Moment bounds for a linear bridge between formally e_g¹ and e_g³ ions

The cluster has five orbitals and six electrons, with model parameters in eV:
- ion A: orbitals z² and x²−y² at ε = 2.8, with x²−y² raised by 0.5; U = 4, J = 0.6
- ligand L: orbital z at ε = −4; U = 4
- ion B: orbitals z² and x²−y² at ε = −4; U = 4, J = 0.6
Each atom has Σ εᵢnᵢ + U Σ nᵢ↑nᵢ↓, plus Kanamori's (U − 5J/2)nᵢnⱼ − 2J Sᵢ·Sⱼ + J(c†ᵢ↑c†ᵢ↓cⱼ↓cⱼ↑ + h.c.) for each pair of its orbitals. The hopping −t Σσ (c†ᵢσ cⱼσ + h.c.) has t = 1.5 for A(z²)–L(z) and B(z²)–L(z).

E(S) is this finite model's lowest energy with total spin S, measured from −4.2 eV, the rounded minimum without hopping. Do high-degree operators on single atoms or bilinears between atoms give the better lower bound?

Bounds are rounded outwards (lower ones down, upper ones up). Gaps and percentages come from the printed numbers, and those marked ≤ are rounded up.

Writing n(s) for n electrons with spin s, the interacting atoms have these lowest energies at and near their fillings:
- A: 0(0) at 0; 1(1/2) at 2.8; 2(0) at 9.319; 2(1) at 8.3
- L: 0(0) at 0; 1(1/2) at −4; 2(0) at −4
- B: 2(0) at −4.6; 2(1) at −5.8; 3(1/2) at −3; 4(0) at 2

Without hopping, a lowest state has 1(1/2) on A, 2(0) on L and 3(1/2) on B, at 2.8 − 4 − 3. With it, numerical eigenvectors give E(0) ≤ −0.91626, E(1) ≤ −0.69681 and E(2) ≤ 1.8654. For certified lower bounds we minimize ⟨H⟩ over symmetric moments that make ⟨X†Y⟩ positive semidefinite for X and Y in one list for the whole cluster, in a state annihilated by Σnᵢ − 6, by the total Sᶻ − S and S⁺, and by operators that lead to an impossible sector. The list always has 1, c, c† and the bilinears within each atom.

One route adds the bilinears between atoms, which gives the D, Q and G conditions. The other makes each interacting atom's density matrix positive, and adds the spin-½ parts of its cubic operators c†cc and quintic ones c†c†ccc, with adjoints, in which just one orbital, a hopping one, appears an odd number of times. For example, with A's orbitals numbered in order, the commutator of c₁↑ with that atom's energy is 2.8c₁↑ + 4n₁↓c₁↑ + 2.2n₂↑c₁↑ + 2.8n₂↓c₁↑ − 0.6S⁻₂c₁↓ + 0.6c†₁↓c₂↓c₂↑. Spin dressing adds Sᶻc↑ + S⁻c↓, with an ion's spin and another atom's hopping electron.

constraints | moments for each S | seconds | E(0) ≥ | E(1) ≥ | gap/|E(0)|
atomic density matrices | 49, 91 | 0.2 | −1.552 | −0.874 | 69%
those + cubic | 91, 175 | 0.4 | −1.0127 | −0.7012 | 11%
those + cubic + quintic | 163, 319 | 0.9 | −0.9785 | −0.7009 | 6.8%
DQG | 76, 165 | 0.3 | −0.91644 | −0.69682 | 0.020%
DQG + atomic density matrices | 82, 175 | 0.8 | −0.91644 | −0.69682 | 0.020%
both routes | 178, 367 | 1.1 | −0.91635 | −0.69682 | ≤0.01%
both + spin dressing | 218, 459 | 1.2 | −0.91633 | −0.69682 | ≤0.01%

For the singlet, which hopping takes down to −0.916 eV, DQG ends within 0.18 meV, while the atomic route leaves 62.24 meV. The trial states put the triplet 219.45 meV above the singlet, and the table proves at least 219.44 meV. These are some uncertified optimal moments for S = 0, each rounded on its own, where a hop is Σσ (c†c + h.c.).

mean of | first row | with cubic | DQG | last row | trial state, symmetrized
electrons in A(z²) | 1.000 | 0.869 | 1.003 | 1.003 | 1.003
electrons in A(x²−y²) | 0.000 | 0.215 | 0.001 | 0.001 | 0.001
electrons in L(z) | 1.767 | 1.803 | 1.836 | 1.836 | 1.837
electrons in B(z²) | 1.233 | 1.113 | 1.159 | 1.159 | 1.159
electrons in B(x²−y²) | 2.000 | 2.000 | 2.000 | 2.000 | 2.000
spin squared on A | 0.750 | 0.812 | 0.671 | 0.671 | 0.671
spin squared on B | 0.575 | 0.654 | 0.623 | 0.623 | 0.623
hop A(z²)–L(z) | 0.966 | 0.778 | 0.649 | 0.649 | 0.649
hop L(z)–B(z²) | 0.846 | 0.702 | 0.668 | 0.668 | 0.668
spin product of A and B | −0.575 | −0.660 | −0.590 | −0.589 | −0.589

Scaling every hopping changes the comparison as follows.

S | factor | E(S) ≤ | with cubic | gap | DQG | gap
0 | 0.25 | −0.049687 | −0.0545 | 9.7% | −0.049691 | ≤0.01%
0 | 0.5 | −0.20704 | −0.2251 | 8.7% | −0.20707 | ≤0.02%
0 | 2 | −3.6728 | −3.925 | 6.9% | −3.6744 | 0.044%
0 | 4 | −11.0521 | −11.329 | 2.5% | −11.0565 | 0.040%
1 | 0.25 | −0.048526 | −0.048545 | ≤0.04% | −0.048527 | ≤0.01%
1 | 0.5 | −0.18939 | −0.18941 | ≤0.02% | −0.18940 | ≤0.01%
1 | 2 | −3.40345 | −3.4335 | 0.88% | −3.40346 | ≤0.01%
1 | 4 | −10.62822 | −10.6697 | 0.39% | −10.62823 | ≤0.01%